Band bottom of a simple cubic array of quantum dots with space group Pm3̄m

A particle in the infinite continuum has H = −∇²/(4π²) + V. The cell is spanned by perpendicular vectors of length 1. With centres in fractional coordinates, V = −1 in a ball of radius 0.35 centred at (0, 0, 0); and V = 0 elsewhere. Bound its least energy E₀.

Bounds are rounded outwards (lower ones down, upper ones up), and each term in a sum's upper bound is rounded up. Percentage widths come from the printed numbers.

The balls fill f = (4π/3)×0.35³ ≈ 0.1796 of the cell. So ⟨V⟩ ≈ −0.1796, its variance is σ² ≈ 0.1473, and −1 ≤ E₀ ≤ −0.179. Wave vectors are listed in the reciprocal basis, so exp(2πi G·r) is periodic for integers G = (h, j, l), and |G|² = h² + j² + l². The ground state is periodic, and every wave but the constant has kinetic energy t = |G|² ≥ 1. Temple's bound is ⟨V⟩ − σ²/(1 − 1 − ⟨V⟩) ≥ −1.000, no better than min V. Capping all those t at 1 lowers H to 1 + V minus the projector on the constant. So E is a lower bound if 1 + V − E is positive, with harmonic mean at least 1. At E = −0.424 that mean is 1/(0.1796/0.424 + 0.8204/1.424) ≈ 1.0003.

The Fourier coefficients are V(G) = V f F S, where F = 3(sin x − x cos x)/x³ at x = 2π|G| × radius, and S is the mean of exp(−2πi G·r) over the centres. Let w sum |V(G)|² over a set of equivalent G, so that by Parseval the w total σ². Off the constant, H ≥ t − 1, so by the Schur complement any E below 0 with Σ w/(t − 1 − E) ≤ ⟨V⟩ − E is a lower bound. Try E = −0.389, with F and w calculated from unrounded values:

G | count | t | x | F | S | w | w/(t − 0.611) ≤
(1, 0, 0) | 6 | 1 | 2.20 | 0.593 | 1 | 0.06801 | 0.1749
(1, 1, 0) | 12 | 2 | 3.11 | 0.313 | 1 | 0.03796 | 0.0274
(1, 1, 1) | 8 | 3 | 3.81 | 0.129 | 1 | 0.00428 | 0.0018
(2, 0, 0) | 6 | 4 | 4.40 | 0.014 | 1 | 4.01×10⁻⁵ | 0.0001
(2, 1, 0) | 24 | 5 | 4.92 | −0.050 | 1 | 0.00193 | 0.0005
(2, 1, 1) | 24 | 6 | 5.39 | −0.080 | 1 | 0.00490 | 0.0010
(2, 2, 0) | 12 | 8 | 6.22 | −0.078 | 1 | 0.00237 | 0.0004
(3, 0, 0) | 6 | 9 | 6.60 | −0.062 | 1 | 0.000752 | 0.0001
(2, 2, 1) | 24 | 9 | 6.60 | −0.062 | 1 | 0.00301 | 0.0004

The remaining 0.02405, or 16% of σ², has t ≥ 10 and adds at most 0.0026. The total, 0.2092, is under ⟨V⟩ − E ≥ 0.2094, so E₀ ≥ −0.389, which beats −0.424.

In real space, cut out a ball of radius 0.5 around each dot, with a free (Neumann) wall, which can only lower the energy. These don't overlap, and H ≥ 0 between them. At E = −0.435 the radial solution sin(qr)/r has q ≈ 4.7228, no node, and u′/u ≈ −3.246 at r = 0.35. The outer solution, with decay rate 4.14405 and no slope at the wall, has the lower value −3.251 there. Joined, they make a positive u with Hu ≥ Eu, so E₀ ≥ −0.435, which is no better than −0.389.

Now keep all waves below t = Λ, and write [g] for a function's matrix in them. Schur's bound subtracts ([V²] − [V]²)/(Λ − 1 − E) from [V]. Capping the kinetic energy at Λ replaces [V] by [1/(Λ + V − E)]⁻¹ − Λ + E, since a positive g is at least [1/g]⁻¹. Either way, E is a lower bound if t plus that matrix has no eigenvalue below E.

waves | Λ | Ritz (upper) | Schur | capped | width/(⟨V⟩ − E₀) | time
1 | 1 | −0.17 | −0.49 | −0.43 | 196% | 4 ms
19 | 3 | −0.302 | −0.335 | −0.328 | 20% | 4 ms
57 | 6 | −0.3091 | −0.3188 | −0.3180 | 6.7% | 10 ms
147 | 11 | −0.3114 | −0.3147 | −0.3146 | 2.4% | 35 ms
389 | 21 | −0.3119 | −0.3132 | −0.3132 | 0.98% | 0.3 s
1021 | 40 | −0.31221 | −0.31268 | −0.31267 | 0.35% | 2.8 s

So −0.31267 ≤ E₀ ≤ −0.31221. The table's percentages take ⟨V⟩ − E₀ as 0.13261. From 147 waves on, the width falls about as Λ^−1.5. The Ritz state has kinetic energy 0.17, and 48% of its weight in the balls, which fill 18%.

Second-order perturbation theory has Σw/t ≈ 0.0680 + 0.0190 + 0.0014 + 1×10⁻⁵ + 0.0004 + 0.0008 + 0.0003 + 0.0001 + 0.0003, plus at most 0.0025. Its energy, in [−0.273, −0.269], is provably too high.

At other strengths:

V scaled by | ⟨V⟩ | capped, one wave | E₀ from 389 waves
−1 | 0.180 | 0.094 | [0.1167, 0.1172]
0.25 | −0.045 | −0.056 | [−0.0513, −0.0511]
1 | −0.180 | −0.424 | [−0.3132, −0.3119]
4 | −0.718 | −3.223 | [−2.697, −2.683]